Quantum bond vibrations in a C₁₄H₁₂²⁻ skeleton with two five-membered rings

In a Su–Schrieffer–Heeger model without Coulomb terms, 16 π electrons in all, each of spin ½, move on 14 carbon atoms, bonded along 1–2–3–4–5–6–7–8–9–10–11–12–8, 5–14–13–7. The one-electron matrix h has −t on each of the 15 bonds, and each t is the coordinate of its own untruncated oscillator, with the potential (t − 1)²/κ and the quantum ω. In units of an unstrained bond's hopping, κ = 0.5 and ω = 0.1. Enclose the ground energy E, counted from the free oscillators' zero-point energy.

Bounds are rounded outwards (lower ones down, upper ones up), and both terms of a bond's energy are rounded so as to lower it. The tables' gaps come from the printed numbers.

At t = 1, det(x + h) = (x² − x − 1)(x² + x − 1)(x¹⁰ − 12x⁸ + 49x⁶ − 4x⁵ − 79x⁴ + 22x³ + 43x² − 24x + 3). The occupied Hückel levels are −2.348, −1.995, −1.618, −1.139, −0.772, −0.618, −0.454, −0.196, which before rounding give −18.279. A Lewis structure that doubles 1–2, 3–4, 5–6, 7–8, 9–10, 11–12, at t = 1.5, gives E ≤ −6·2.5 = −15.

At any geometry the electrons' energy is at least −tr|X| + 2μ, with X = h − μ, and tr|X| ≤ tr(A + XA⁻¹X)/2 for every matrix A > 0. That is quadratic in the t's, so H lies above a set of softened harmonic oscillators. For μ = 0 and a diagonal A, each atom adds −A/2. A bond gains −ct², with c the mean of 1/A on its two atoms, and its ground energy is −c/(1 − κc) + (ω/2)(√(1 − κc) − 1).
A = 2, as in McClelland's bound, gives E ≥ −14·1 − 15(0.6667 + 0.0067) = −24.101. Better, take A = 1.4 on the one atom with one bond, 1.9 on the ten atoms with two bonds and 2.3 on the three atoms with three bonds:
one bond of type 1–2: c = 165/266, 1 − κc = 367/532, energy −0.8992 − 0.0085
six bonds of type 2–2: c = 10/19, 1 − κc = 14/19, energy −0.7143 − 0.0071
seven bonds of type 2–3: c = 210/437, 1 − κc = 332/437, energy −0.6326 − 0.0065
one bond of type 3–3: c = 10/23, 1 − κc = 18/23, energy −0.5556 − 0.0058
So E ≥ −(1·1.4 + 10·1.9 + 3·2.3)/2 − 1·0.9077 − 6·0.7214 − 7·0.6391 − 1·0.5614 = −23.9212.

From above, relaxing the bonds to t = 1 + κp, with p the bond order, moves the levels to −3.01, −2.61, −2.15, −1.46, −1.04, −0.82, −0.65, −0.31, at an elastic cost of 2.928. From the unrounded levels, that determinant gives E ≤ −21.186, and mixing in states with one phonon and one electron–hole pair gives E ≤ −21.221 (20 ms). The unrounded levels' HOMO–LUMO gap goes from 0.814 to 1.232. The tables give upper minus lower bound relative to the upper bound's gain over Hückel, here 2.942. The choice A = |X|, with μ at the Fermi level, makes the inequality exact at one geometry. At the relaxed one its diagonal is 1.33, 1.82, 1.70, 1.68, 2.05, 1.67, 2.03, 2.03, 1.73, 1.77, 1.77, 1.73, 1.73, 1.71. The first two rows are worked above, and each later bound is a separate certificate with a full matrix A.
A | E ≥ | gap
a number | −24.101 | 98%
by number of bonds | −23.9212 | 92%
|X| with every t ≈ 1.30 | −21.430 | 7.1%
|X| at the relaxed geometry | −21.337 | 3.9%
optimized (30 ms) | −21.334 | 3.8%

At the relaxed geometry the comparison potential touches the true one and is convex, so for classical nuclei that geometry is the global minimum (to 10⁻⁶ in energy). The optimized A leaves frequencies of 0.69, 0.73, 0.76, 0.77, 0.78, 0.79, 0.80, 0.80, 0.83, 0.84, 0.84, 0.85, 0.86, 0.87, 0.88 times ω. Against the determinant it loses 0.148, 0.87% of that in the potential's minimum and 99.13% in zero-point energy, while the phonon admixture gains 0.035. Uncertified:
bonds | Hückel p | relaxed t | mean t in the lower bound
1–2 | 0.87 | 1.45 | 1.45
2–3 | 0.49 | 1.21 | 1.21
3–4 | 0.78 | 1.41 | 1.40
4–5 | 0.47 | 1.21 | 1.21
5–6, 7–13 | 0.57 | 1.29 | 1.29
5–14 | 0.56 | 1.29 | 1.28
6–7, 10–11 | 0.64 | 1.32 | 1.32
7–8 | 0.36 | 1.16 | 1.16
8–9, 8–12 | 0.60 | 1.31 | 1.30
9–10, 11–12 | 0.65 | 1.32 | 1.32
13–14 | 0.68 | 1.34 | 1.34

one change | range of relaxed t | E ≥, relaxed A | E ≥, optimized A | E ≤ | gap
ω = 0.03 | as above | −21.232 | −21.231 | −21.197 | 1.2%
ω = 0.3 | as above | −21.636 | −21.620 | −21.281 | 11%
ω = 0.5 | as above | −21.935 | −21.898 | −21.333 | 19%
ω = 1 | as above | −22.684 | −22.562 | −21.438 | 36%
κ = 0.1 | 1.04 to 1.09 | −18.893 | −18.892 | −18.865 | 4.6%
κ = 0.2 | 1.07 to 1.18 | −19.505 | −19.504 | −19.453 | 4.3%
κ = 0.3 | 1.10 to 1.27 | −20.116 | −20.114 | −20.041 | 4.1%
κ = 1.2 | 1.34 to 2.13 | −25.606 | −25.600 | −25.379 | 3.1%
κ = 1.5 | 1.40 to 2.42 | −27.439 | −27.432 | −27.175 | 2.9%